38 particles with the Coulomb repulsion 1/r in a periodic 3D cell

38 identical classical particles lie in a periodic cell of volume 38, which is a cube. They and their images interact by v(r) = 1/r, in a uniform neutralizing background. Enclose e₀, the least value of the energy per particle e.

Bounds are rounded outwards (lower ones down, upper ones up) after allowing for numerical error, which can move even a round value. Gaps come from the printed bounds.

The edges are 3.362, 3.362, 3.362, and the wave exp(2πik·x) with indices (n₁ n₂ n₃) has k² = q/11.303, where q = n₁² + n₂² + n₃². Take Ewald's split v = s + w with s = erfc(√π r)/r, and let a hat denote the Fourier transform. Then e = b + ½ Σ s(r) + ½ Σ m ŵ(k). The first sum is over a particle's partners and images, averaged over particles, and the second over k ≠ 0, with m = |Σ exp(2πik·x)|²/1444. The constant is b = [−ŝ(0) − w(0)]/2 = −1.5. Both sums are nonnegative, so e₀ ≥ −1.5001.

A Bravais lattice fits if its reciprocal basis has integer indices with determinant ±38. The best found are:
basis | q | first three r (partners) | ½ Σ s | ½ Σ m ŵ | e, at most
(2 2 −2) (2 −1 3) (3 −2 −1) | 12, 14, 14 | 1.091 (6), 1.157 (6), 1.59 (6) | 0.0270 | 0.0305 | −1.4425
(3 −2 0) (0 3 −2) (2 2 2) | 13, 13, 12 | 1.02 (2), 1.091 (6), 1.279 (4) | 0.0299 | 0.0333 | −1.4368
(1 −1 −3) (3 −2 0) (2 3 1) | 11, 13, 14 | 0.961 (2), 1.039 (2), 1.187 (2) | 0.0333 | 0.0361 | −1.4306
(3 −1 0) (0 3 −2) (1 3 2) | 10, 13, 14 | 0.973 (2), 1.047 (2), 1.109 (2) | 0.03430 | 0.03973 | −1.4259
None of 304 numerical descents beats the first.

Following Delsarte and Yudin, move a function g(x) = Σ g_k cos(2πk·x)/38 from the first sum to the second. Both stay nonnegative if g lies below s summed over images and g_k ≥ −ŵ(k), and the bound rises by [g₀ − g(0)]/2. Linear programs find g, and Taylor bounds on boxes prove the inequality. Gaps are relative to the 0.0575 between b and the upper bound. Unused waves have g_k = 0, so their ½ Σ m ŵ is dropped, which is listed for the best trial on the same scale. The relaxed (dual) optimum can give an unused wave an impossible m ≤ −0.002, and the first with k² < 5.5 is named.
q up to | waves | lower bound | gap | dropped | violated | seconds
4 | 32 | −1.4963 | 94% | 53% | m(2 1 0) = −0.35 | 0.2
8 | 92 | −1.4813 | 67% | 53% | m(2 2 1) = −0.20 | 0.3
13 | 202 | −1.4755 | 57% | 34% | m(4 1 1) = −0.13 | 0.5
27 | 618 | −1.4472 | 8.2% | under 0.1% | m(4 3 2) = −0.027 | 0.97
41 | 1140 | −1.4465 | 7.0% | under 0.1% | m(5 3 3) = −0.072 | 5.1
54 | 1742 | −1.4464 | 6.8% | under 0.1% | m(7 2 2) = −0.038 | 8.0
So −1.4464 ≤ e₀ ≤ −1.4425.

Some waves of the best certificate, with m averaged over those related by symmetry (uncertified; 0 means zero within the solvers' tolerance):
indices | number | q | k | ŵ | ŵ + g_k | m, relaxed | m, trial
(1 0 0) | 6 | 1 | 0.297 | 2.72 | 2.75 | 0 | 0
(1 1 0) | 12 | 2 | 0.421 | 1.03 | 1.04 | 0 | 0
(1 1 1) | 8 | 3 | 0.515 | 0.521 | 0.518 | 0 | 0
(2 0 0) | 6 | 4 | 0.595 | 0.296 | 0.287 | 0 | 0
(2 1 0) | 24 | 5 | 0.665 | 0.179 | 0.165 | 0 | 0
(2 1 1) | 24 | 6 | 0.729 | 0.113 | 0.0957 | 0 | 0
(2 2 0) | 12 | 8 | 0.841 | 0.0487 | 0.0318 | 0 | 0
(2 2 1) | 24 | 9 | 0.892 | 0.0328 | 0.0175 | 0 | 0
(3 0 0) | 6 | 9 | 0.892 | 0.0328 | 0.0178 | 0 | 0
(3 1 0) | 24 | 10 | 0.941 | 0.0223 | 0.00867 | 0 | 0
(3 1 1) | 24 | 11 | 0.987 | 0.0154 | 0.0039 | 0 | 0
(2 2 2) | 8 | 12 | 1.030 | 0.0107 | 0.0015 | 0 | 0.25
(3 2 0) | 24 | 13 | 1.072 | 0.00746 | 0 | 0.0089 | 0
(3 2 1) | 48 | 14 | 1.113 | 0.00525 | 0 | 0.18 | 0.13
(4 0 0) | 6 | 16 | 1.190 | 0.00263 | 0 | 0.27 | 0
(3 2 2) | 24 | 17 | 1.226 | 0.00188 | 0 | 0.037 | 0
(4 1 0) | 24 | 17 | 1.226 | 0.00188 | 0 | 0.065 | 0
(3 3 0) | 12 | 18 | 1.262 | 0.00134 | 0 | 0.062 | 0
(4 1 1) | 24 | 18 | 1.262 | 0.00134 | 0.00025 | 0 | 0.25
(3 3 1) | 24 | 19 | 1.297 | 0.000963 | 0.00036 | 0 | 0
Over all waves, and from unrounded values, the trial's ½ Σ (ŵ + g_k) m is 73% of the gap, with 37% from (2 2 2), and its pairs' s − g is the rest.

The infinite bcc crystal has e = −1.4442. That lies within the enclosure, so no frustration is proved.